Extinction rate of a population with infection, drift and coalescence

Each site of an infinite chain is empty (0) or holds a particle (1). Strings of adjacent sites change as follows:
1 → 0 at rate 1
10 → 11 and 01 → 11 at rate 0.5 each
01 → 10 at rate 0.5
11 → 10 and 11 → 01 at rate 1 each
Bound the gap α above the empty state: the supremum of the rates at which the mean particle number decays exponentially from every finite start.

Bounds are rounded outwards (lower ones down, upper ones up). The percentage width comes from the printed bounds.

Let [w] count the occurrences of a pattern w, with * for any site, and let a prime denote the expected rate of change. Empty sites can be eliminated, as in [10] = [1] − [11]. Then
[1]′ = −3[11]
[11]′ = [1] − 5.5[11] + 1.5[1*1] − 3[111]
[1*1]′ = 1.5[11] − 3[1*1] − 3[111] + 1.5[1**1] − 2[1*11] − [11*1]
[111]′ = [11] + [1*1] − 9.5[111] + 0.5[1*11] + [11*1] − 3[1111]

Lower bounds. These equations need not close. It is enough to find a combination F, at least a multiple of the particle number, with F′ ≤ −γF in every finite configuration; then α ≥ γ.
- F = [1] has F′ = −3[11]. On the configurations 1, 11, 101, 111, 1001, 1011, 1101, 1111, −F′/F is 0, 1.50, 0, 2.00, 0, 1.00, 1.00, 2.25. In general −F′ = 3[11] ≥ 0, which does not show decay.
- F = 20[1] − 9[11] = 11[1] + 9[01] has F′ = −9[1] − 10.5[11] − 13.5[1*1] + 27[111]. On the configurations 1, 11, 101, 111, 1001, 1011, 1101, 1111, −F′/F is 0.45, 0.92, 0.79, 0.82, 0.45, 1.00, 1.00, 0.76. In general −F′ − 0.45F = 1.05[11] + 13.5[011] + 13.5[101] ≥ 0, so α ≥ 0.45.
- F = 15[1] − 9[11] − 2[1*1] + 3[111] = 7[1] + 5[01] + 2[001] + [010] has F′ = −9[1] + 4.5[11] − 4.5[1*1] + 4.5[111] − 3[1**1] + 5.5[1*11] + 5[11*1] − 9[1111]. On the configurations 1, 11, 101, 111, 1001, 1011, 1101, 1111, −F′/F is 0.60, 0.64, 0.80, 0.64, 0.70, 0.72, 0.74, 0.69. In general −F′ − 0.6F = 0.6[11] + 1.2[101] + 2[0101] + 0.3[0110] + 3[1001] + 2.5[1010] + 1.2[1111] ≥ 0, so α ≥ 0.6.

Upper bounds. Ending the process once its particles span more than 3 sites only speeds the decay. The shapes 1, 11, 101, 111 then have the generator G = [[−2,1,0,0], [4,−5.5,0.5,1], [2,0.5,−5,1], [0,4,3,−8.5]]. The vector f = (35, 40, 29, 32) has −Gf = (30, 33.5, 23, 25) ≤ 0.858f, so α ≤ 0.858. Widths 2, 4, 6, 9, 12 with f optimized give 1.10, 0.747, 0.672, 0.6481, 0.64454 (the last in 4 s).

An F with F′ ≥ −γF likewise gives α ≤ γ. Linear programs over the patterns up to each length, verified in integers, give:
length | α ≥ | α ≤ | seconds
1 | none | 3.00 | 0.2
2 | 0.458 | 1.33 | 0.2
3 | 0.616 | 0.874 | 0.2
4 | 0.6381 | 0.737 | 0.2
5 | 0.6428 | 0.687 | 0.3
6 | 0.64369 | 0.665 | 0.4
8 | 0.64392 | 0.6494 | 7

So 0.64392 ≤ α ≤ 0.64454, a width of 0.096% of the upper bound. Of the lengths tried, 2 is the first to prove exponential extinction.